Lehmann's bounds on four ³A₁ levels of HeH₅⁵⁺ (centred trigonal bipyramid, R = 2 bohr)

Two electrons move in the continuum around fixed nuclei: H(2) and H(3) are the poles of a trigonal bipyramid and He, H(4) and H(5) its equator, all at a distance R from H(1) at its centre, where R = 2. In atomic units Ĥ = h₁ + h₂ + 1/r₁₂, with h = −∇²/2 − 1/r_H(1) − 1/r_H(2) − 1/r_H(3) − 2/r_He − 1/r_H(4) − 1/r_H(5). Energies omit the nuclear repulsion, 4·1/2 + 2/2 + 4·1/2.828 + 2·2/2.828 + 1/3.464 + 2·2/3.464 + 1/4 ≈ 7.522. The point group is C2v, with H(1) at (0, 0, −0.29), H(2) at (0, 2.00, −0.29), He at (0, 0, 1.71) and H(4) at (1.73, 0, −1.29) and the others placed by symmetry. In the sector ³A₁ (totally symmetric), the levels are E₀ ≤ E₁ ≤ …, with each multiplet counted once. Enclose the lowest few together.

Energy bounds are rounded outwards (lower ones and ρ down, upper ones up), and certified gaps are rounded up. Heights above E₀ and their percentages come from the printed bounds.

The states of h below −1.26 are counted by the eigenvalues above 1 of its Birman–Schwinger kernel. Expanding that in 1710 Sturmians, with a bound on the rest, shows that eigenvalue number 23 is at most 0.976, so there are only 22: 10×a₁ + 5×b₂ + 5×b₁ + 2×a₂. Gaussian orbitals |i⟩ approximate those, and b₁ + b₂ + a₁ more allow for correlation. Bounds on their residuals prove h ≥ Σ eᵢ|i⟩⟨i| − 1.26(1 − P), where P projects on all 25. These are the main ones used below, with their radius about the centre of charge, their mean inverse distance from each kind of centre (which shows where they sit) and their e:

orbital | √⟨r²⟩ | ⟨1/r_H(1)⟩ | ⟨1/r_H(2)⟩ | ⟨1/r_He⟩ | ⟨1/r_H(4)⟩ | e
1a₁ | 1.71 | 0.64 | 0.39 | 1.76 | 0.32 | −3.867
2a₁ | 1.52 | 1.09 | 0.49 | 0.74 | 0.49 | −3.278
3a₁ | 2.2 | 0.59 | 0.43 | 0.45 | 0.64 | −2.348
4a₁ | 2.3 | 0.70 | 0.69 | 0.39 | 0.36 | −2.278
5a₁ | 2.4 | 0.55 | 0.39 | 0.45 | 0.48 | −1.995
6a₁ | 3.2 | 0.41 | 0.30 | 0.61 | 0.28 | −1.720

Without repulsion a configuration has its bare energy, the sum of its e. A state with an electron outside P is only known to lie above −3.867 − 1.26 = −5.127, a ceiling on every bound from these orbitals. Bazley's projection restores part of the repulsion: by Cauchy–Schwarz, 1/r₁₂ is at least the operator that is (Q r₁₂ Q)⁻¹ on a set Q of configurations and 0 elsewhere, so that replacement lowers every level.

Alone in Q, a configuration is lifted by 1/⟨r₁₂⟩, which is less than its true ⟨1/r₁₂⟩, while the others stay at their bare energies. The lowest few are:

sector | configuration | bare | ⟨r₁₂⟩ | bare + 1/⟨r₁₂⟩ | ⟨1/r₁₂⟩
³A₁ | 1a₁ 2a₁ | −3.867 − 3.278 = −7.145 | 2.413 | −6.73 | 0.466
³A₁ | 1a₁ 3a₁ | −3.867 − 2.348 = −6.215 | 2.991 | −5.88 | 0.397
³A₁ | 1a₁ 4a₁ | −3.867 − 2.278 = −6.145 | 2.816 | −5.79 | 0.403
³A₁ | 1a₁ 5a₁ | −3.867 − 1.995 = −5.862 | 2.857 | −5.51 | 0.405
³A₁ | 2a₁ 3a₁ | −3.278 − 2.348 = −5.626 | 2.656 | −5.25 | 0.442
³A₁ | 1a₁ 6a₁ | −3.867 − 1.720 = −5.587 | 2.598 | −5.20 | 0.467
³A₁ | 2a₁ 4a₁ | −3.278 − 2.278 = −5.556 | 2.616 | −5.17 | 0.438

That projection supplies a ρ ≤ Eₙ. Take the lowest n Ritz functions ψ of K correlated Gaussians, with upper bounds λ and residuals r = (Ĥ − λ)ψ. If their matrix of (Ĥ − x)(Ĥ − ρ) has k negative eigenvalues, then at least k levels lie between x and ρ, so Eₙ₋ₖ > x. That is Lehmann's bound. Even with half its kinetic energy, h is certified to stay above −7.5. So with T the electrons' kinetic energy and any s > 0, Ĥ + c ≥ (T + s)/2 for c = 15 + s/2. Dividing the product by Ĥ + c gives a weighted bound, in which (ρ + c)μ takes the place of ‖r‖² when x is near λ, for a certified μ ≥ 2⟨r|(T + s)⁻¹|r⟩. For comparison, "one by one" estimates the gap from applying that to single functions from the top down, each taking as its ρ the better of the result for the level above and Bazley's bound on it.

³A₁ has 11·10/2 (a₁⊗a₁) + 6·5/2 (b₂⊗b₂) + 6·5/2 (b₁⊗b₁) + 2·1/2 (a₂⊗a₂) = 86 configurations. With Q made from the lowest orbitals:

orbitals | size of Q | E₀ ≥ | E₁ ≥ | E₂ ≥ | E₃ ≥ | E₄ ≥
2 | 1 | −6.731 | −6.215 | −6.145 | −5.862 | −5.626
6 | 6 | −6.717 | −5.867 | −5.862 | −5.784 | −5.587
9 | 12 | −6.715 | −5.866 | −5.783 | −5.587 | −5.505
13 | 25 | −6.709 | −5.857 | −5.777 | −5.501 | −5.311
22 | 66 | −6.708 | −5.853 | −5.771 | −5.497 | −5.219
23 | 71 | −6.708 | −5.852 | −5.771 | −5.496 | −5.219
25 | 86 | −6.706 | −5.851 | −5.769 | −5.491 | −5.218

Take n = 4, ρ = −5.218, s = 5 and c = 17.5. In brackets is each Ritz value's gap to its weighted lower bound, with both rounded outwards:

K | λ₀ | λ₁ | λ₂ | λ₃ | seconds
8 | −6.572 (5.742) | −5.652 (4.059) | −5.574 (3.589) | −5.326 (2.573) | 0.6
16 | −6.661 (1.567) | −5.772 (1.487) | −5.687 (1.485) | −5.420 (1.688) | 1.4
32 | −6.683 (0.151) | −5.814 (0.789) | −5.733 (0.604) | −5.455 (0.790) | 3.2
64 | −6.691 (0.038) | −5.830 (0.142) | −5.746 (0.151) | −5.472 (0.364) | 12
128 | −6.6933 (0.0080) | −5.833 (0.036) | −5.749 (0.041) | −5.476 (0.089) | 33
256 | −6.6937 (0.0015) | −5.8347 (0.0071) | −5.7506 (0.0073) | −5.477 (0.022) | 130

At K = 256, the certified gaps compare with the estimates from the matrix's diagonal alone:

level | ‖r‖²/(ρ − λ) | unweighted gap | μ(ρ + c)/(ρ − λ) | weighted gap | one by one
E₀ | 0.367/1.4757 ≈ 0.25 | 0.26 | 0.000170·12.282/1.4757 ≈ 0.0014 | 0.0015 | 0.0023
E₁ | 0.366/0.6167 ≈ 0.59 | 0.91 | 0.000353·12.282/0.6167 ≈ 0.0070 | 0.0071 | 0.060
E₂ | 0.389/0.5326 ≈ 0.73 | 0.77 | 0.000315·12.282/0.5326 ≈ 0.0073 | 0.0073 | 0.015
E₃ | 0.328/0.259 ≈ 1.3 | 0.92 | 0.000443·12.282/0.259 ≈ 0.021 | 0.022 | 0.021

level | leading configurations (uncertified) | best enclosure | height above E₀
E₀ | 1a₁ 2a₁ 98% | [−6.6952, −6.6937] | —
E₁ | 1a₁ 3a₁ 94% | [−5.8418, −5.8347] | [0.8519, 0.8605] (±0.50%)
E₂ | 1a₁ 4a₁ 96% | [−5.7579, −5.7506] | [0.9358, 0.9446] (±0.47%)
E₃ | 1a₁ 5a₁ 95% | [−5.491, −5.477] (Bazley's) | [1.2027, 1.2182] (±0.64%)